Error bounds on the spin population of P in CP

CP has a bond of 1.55 Å, with z pointing from C to P. Ĥ is the Coulomb Hamiltonian of 9 electrons (12 more are frozen) in 8 orbitals: 5σ² 6σ² 2π⁴ 7σ¹ of Hartree–Fock (ROHF) in cc-pVTZ, and the 3 virtual combinations closest to the STO-3G space. Its rounded integrals define a finite-basis problem, not the continuum one. Energies are in mEh, with totals counted from E(ROHF) = −378.477 Eh. The spin-averaged Fock levels are 5σ −960 (53% on C), 6σ −558 (83% on P), 2π −394, 7σ −250 (90% on C), 3π 186 and 8σ 655 (61% on P). Percentages are uncertified weights of orbitals on atoms and, below, of vectors in excitations i → a of the ROHF determinant (only the largest are listed).

ψ is the lowest of 616 ²A₁ states (in C₂v), and A is the spin population of P, n↑ − n↓ on that atom for the largest S_z. Operators are projected on these states. Atomic orbitals are the valence STO-3G functions, projected on the active orbitals and Löwdin-orthogonalized. Enclose ⟨A⟩ in ψ from the means E, a and standard deviations σ, Δ of Ĥ, A in trial states φ: configuration interaction truncated by excitation rank. A sharp floor under the second level may be used. Bounds are rounded outwards. Widths are taken from the printed bounds; other table entries, intermediate steps and diagnostics use unrounded values.

As an exception, ratios quoted in the text come from the printed numbers. Bounds on sin θ are rounded up, and the worst-case cos θ down.

The one-electron matrix of n↑ has the rounded eigenvalues 0 (×4), 1 (×4). Filling the unrounded ones from either end with 5 up spins and 4 down spins gives A₋ = −3 ≤ A ≤ A₊ = 4. The determinant's Δ² = 0.744² is 60% 2π → 3π, 21% 5σ → 8σ and 7.9% 6σ → 7σ, and its σ² = 381² is 41% 2π² → 3π², 17% 5σ 2π → 3π 8σ and 8.8% 6σ 2π → 3π 8σ. The second ²A₁ level (57% 6σ → 7σ), rounded down, is β = 71. A verified Cholesky factorization of Ĥ − β plus a rank-one term proves that only ψ lies below it (this step needs the whole matrix, and is not timed below).

Write ψ = φ cos θ + χ sin θ, with χ ⊥ φ. Any admixture of levels above β adds to the spread of φ's energy, so (Temple, Eckart) tan θ ≤ σ/(β − E), which for CISD is 143.8/(71 + 103.4): at worst, sin θ = 0.6362 and cos θ = 0.7715. If B ⪰ 0 has mean b in φ, Cauchy–Schwarz gives ⟨B⟩ ≥ ⟨ψ|B|φ⟩²/b ≥ (b cos θ − Δ sin θ)²/b for a positive bracket (Weinhold). Here a = −0.009 and Δ = 0.7981. For B = A + 3 the bracket is 2.991×0.7715 − 0.7981×0.6362 = 1.800, so ⟨A⟩ ≥ −3 + 1.800²/2.991 ≈ −1.92. For B = 4 − A the bracket is 4.009×0.7715 − 0.7981×0.6362 = 2.585, so ⟨A⟩ ≤ 4 − 2.585²/4.009 ≈ 2.34.

The same steps for each trial state, with the milliseconds taken to find it, give:
φ | dimension | ms | E | σ | a | Δ | sin θ ≤ | lower | upper
ROHF | 1 | <0.1 | 0.0 | 381 | 0.097 | 0.744 | 0.984 | A₋ | A₊
CIS | 12 | 0.4 | −6.9 | 375 | −0.043 | 0.682 | 0.980 | A₋ | A₊
CISD | 79 | 0.7 | −103.4 | 144 | −0.009 | 0.798 | 0.637 | −1.92 | 2.34
CISDT | 258 | 5 | −106.2 | 125 | −0.041 | 0.785 | 0.576 | −1.69 | 1.99
CISDTQ | 478 | 19 | −113.4 | 29.8 | −0.039 | 0.799 | 0.160 | −0.36 | 0.32
CISDTQ5 | 588 | 33 | −113.7 | 18.0 | −0.039 | 0.799 | 0.0971 | −0.22 | 0.16
CISDTQ56 | 614 | 34 | −113.8 | 1.29 | −0.039 | 0.799 | 0.00701 | −0.051 | −0.027

The ROHF value, 0.0966, is first excluded by CISDTQ56, and that proves that correlation in this space lowers ⟨A⟩ by 0.123 to 0.148. ⟨A⟩ is negative, as CISDTQ56 is the first to prove, which no single ROHF determinant can reproduce. The width at CISDTQ56 is 18% of 0.136, the distance from ROHF's 0.097 to the uncertified true −0.039.

Diagonalization (uncertified) gives E₀ = −113.76 and ⟨A⟩ = −0.0392, and locates the slack. For some of the trial states, the table compares the bound on sin θ that an exact E₀ would allow with the true value, and then shows what the error χ is made of and how much it changes ⟨A⟩:
φ | E − E₀ | Eckart's √((E − E₀)/(β − E₀)) | true sin θ | χ | unsigned cosine of χ and (A − a)φ | linear term, sin 2θ ⟨χ, Aφ⟩ | ⟨A⟩ − a
CISD | 10 | 0.24 | 0.085 | 54% quadruples | 0.22 | −0.030 | −0.030
CISDT | 7.5 | 0.21 | 0.068 | 85% quadruples | 0.010 | 0.0011 | 0.0020
CISDTQ | 0.31 | 0.042 | 0.011 | 65% 5-fold excitations | 0.023 | −0.00042 | −0.00038
CISDTQ5 | 0.10 | 0.024 | 0.0059 | 96% 6-fold excitations | 0.0073 | 6.9×10⁻⁵ | 7.7×10⁻⁵
CISDTQ56 | 0.00044 | 0.0016 | 0.00035 | 98% 7-fold excitations | 0.00027 | 1.5×10⁻⁷ | 2.7×10⁻⁷

At CISDT, the bound on sin θ is 8.5 times the truth: it allows for an error only 185 above E₀, while the root-mean-square excitation is 1830. For CISDT, (A − a)φ is 92% singles and χ mainly quadruples, and taking the two as parallel overstates the linear term 100-fold.

With CISDTQ56's sin θ ≤ 0.00701, other observables are bounded too:
observable | range | ROHF | a | Δ | lower | upper
C–P midpoint density, the density of all electrons halfway between those nuclei (in a₀⁻³) | [0.004, 0.268] | 0.2243 | 0.2255 | 0.0636 | 0.2246 | 0.2265
dipole moment μ_z, Σqz over all charges q, about the centre of nuclear charge (in D) | [−25.2, 32.2] | 0.73 | 0.92 | 6.06 | 0.83 | 1.01

Varying C–P, with new orbitals, CISDTQ56 gives:
C–P | β − E | σ | sin θ ≤ | range | a | Δ | lower | upper
1.30 Å | 210 | 0.367 | 0.00175 | [−3, 4] | −0.0712 | 0.756 | −0.0739 | −0.0685
1.55 Å | 185 | 1.29 | 0.00701 | [−3, 4] | −0.039 | 0.799 | −0.051 | −0.027
1.80 Å | 145 | 2.13 | 0.0148 | [−3, 4] | 0.026 | 0.847 | 0.000 | 0.052
2.10 Å | 98 | 2.20 | 0.0226 | [−3, 4] | 0.140 | 0.897 | 0.098 | 0.183
2.50 Å | 57 | 1.43 | 0.0252 | [−3, 4] | 0.379 | 0.946 | 0.329 | 0.429

So ⟨A⟩ rises at each step from 1.30 Å to 2.50 Å, and it has opposite signs at 1.55 Å and 2.10 Å.